Casimir bounds for a Heisenberg magnet on a tree of six sites

Site i has spin sᵢ and spin vector Sᵢ (ħ = 1). Enclose the lowest eigenvalue E₀ of
  (a) H = S₁·S₂ + S₂·S₃ + S₃·S₄ + S₄·S₅ + S₄·S₆, with spin 5/2 on site 1; 1/2 on sites 2, 3, 4, 5 and 6
  (b) H = 2S₁·S₂ + S₂·S₃ + S₃·S₄ + S₄·S₅ + S₄·S₆, with all spins 1
  (c) H = 3S₁·S₂ + 2S₂·S₃ + 2S₃·S₄ + 2S₄·S₅ + 2S₄·S₆, with spin 1/2 on sites 1, 2, 4, 5 and 6; 1 on site 3
  (d) H = S₁·S₂ + S₂·S₃ + S₃·S₄ + S₄·S₅ + S₄·S₆, with all spins 3/2

Bounds are rounded outwards (lower ones down, upper ones up). Percentages come from the rounded numbers as printed.

(a) Giving each term its own lowest eigenvalue, E₀ ≥ −19/4. Larger blocks can do better, and the addition of angular momenta solves some of them.

If the spins of two groups of sites add up to p ≥ q, the scalar product of their spin vectors is at least −q(p + 1). Allowing stars (a site with some of its neighbours), write H as the sum of the left sides in
  S₂·(S₁ + S₃) ≥ −(1/2)·4 = −2
  S₄·(S₃ + S₅ + S₆) ≥ −(1/2)·(5/2) = −5/4
So E₀ ≥ −13/4 = −3.25.

For an upper bound, take the state with
  S₁ and S₂ coupled to spin 2 up, with scalar product −7/4 and ⟨S₁ᶻ⟩ = 7/3, ⟨S₂ᶻ⟩ = −1/3
  S₄ and S₃ + S₅ + S₆ (spin 3/2) coupled to spin 1 up, with scalar product −5/4 and ⟨S₃ᶻ⟩ = ⟨S₅ᶻ⟩ = ⟨S₆ᶻ⟩ = 5/12, ⟨S₄ᶻ⟩ = −1/4
In a group of sites at its largest spin p, Sᵢ acts as sᵢ/p times the group's spin, and an inner bond gives sᵢsⱼ. The moments follow from a rule: if spins p and q are coupled to total spin S with Sᶻ = S, the first has the mean z component [S(S+1) + p(p+1) − q(q+1)]/(2S + 2). A bond between separate factors of the state gives ⟨Sᵢᶻ⟩⟨Sⱼᶻ⟩. This gives ⟨H⟩ = −7/4 + (−1/3)·(5/12) − 5/12 − 5/12 − 5/12 = −113/36 ≤ −3.1388.

Hence −3.25 ≤ E₀ ≤ −3.1388, a gap of 3.5% of the trial energy's depth below the spectrum's mean (at 0). Numerically (uncertified) E₀ ≈ −3.2154, so the upper bound has 69% of the slack.

(b) Term by term, E₀ ≥ −12.

Allowing stars, write H as the sum of the left sides in
  S₁·S₂ ≥ −1·2 = −2
  S₂·(S₁ + S₃) ≥ −1·3 = −3
  S₄·(S₃ + S₅ + S₆) ≥ −1·4 = −4
The shared terms add up: 1 + 1 = 2 for S₁·S₂. So E₀ ≥ −9.

For an upper bound, take the state with
  S₃ + S₅ + S₆ (spin 3) and S₄ coupled to spin 2 up, with scalar product −4 and ⟨S₃ᶻ⟩ = ⟨S₅ᶻ⟩ = ⟨S₆ᶻ⟩ = 8/9, ⟨S₄ᶻ⟩ = −2/3
  the singlet S₁·S₂ = −2
This gives ⟨H⟩ = 2·(−2) − 4/3 − 4/3 − 4/3 = −8.

Hence −9 ≤ E₀ ≤ −8, a gap of 13% of the trial energy's depth below the spectrum's mean (at 0). Numerically E₀ ≈ −8.5548, so the upper bound has 55% of the slack.

(c) Term by term, E₀ ≥ −37/4.

Allowing stars, write H as the sum of the left sides in
  S₁·S₂ ≥ −(1/2)·(3/2) = −3/4
  2S₂·(S₁ + S₃) ≥ −2·(1/2)·(5/2) = −5/2
  2S₄·(S₃ + S₅ + S₆) ≥ −2·(1/2)·3 = −3
Here 1 + 2 = 3 for S₁·S₂. So E₀ ≥ −25/4 = −6.25.

For an upper bound, take the state with
  S₃ + S₅ + S₆ (spin 2) and S₄ coupled to spin 3/2 up, with scalar product −3/2 and ⟨S₃ᶻ⟩ = 9/10, ⟨S₄ᶻ⟩ = −3/10, ⟨S₅ᶻ⟩ = ⟨S₆ᶻ⟩ = 9/20
  the singlet S₁·S₂ = −3/4
This gives ⟨H⟩ = 3·(−3/4) + 2·(−3/4) + 2·(−3/8) + 2·(−3/8) = −21/4 = −5.25.

Hence −6.25 ≤ E₀ ≤ −5.25, a gap of 19% of the trial energy's depth below the spectrum's mean (at 0). Numerically E₀ ≈ −5.9084, so the upper bound has 66% of the slack.

(d) Term by term, E₀ ≥ −75/4.

Allowing stars, write H as the sum of the left sides in
  S₂·(S₁ + S₃) ≥ −(3/2)·4 = −6
  S₄·(S₃ + S₅ + S₆) ≥ −(3/2)·(11/2) = −33/4
So E₀ ≥ −57/4 = −14.25.

For an upper bound, take the state with
  S₁ + S₃ (spin 3) and S₂ coupled to spin 3/2 up, with scalar product −6 and ⟨S₁ᶻ⟩ = ⟨S₃ᶻ⟩ = 6/5, ⟨S₂ᶻ⟩ = −9/10
  S₅ + S₆ (spin 3) and S₄ coupled to spin 3/2 up, with scalar product −6 and ⟨S₄ᶻ⟩ = −9/10, ⟨S₅ᶻ⟩ = ⟨S₆ᶻ⟩ = 6/5
This gives ⟨H⟩ = −3 − 3 + (6/5)·(−9/10) − 3 − 3 = −13.08.

Hence −14.25 ≤ E₀ ≤ −13.08, a gap of 8.9% of the trial energy's depth below the spectrum's mean (at 0). Numerically E₀ ≈ −13.9922, so the upper bound has 78% of the slack.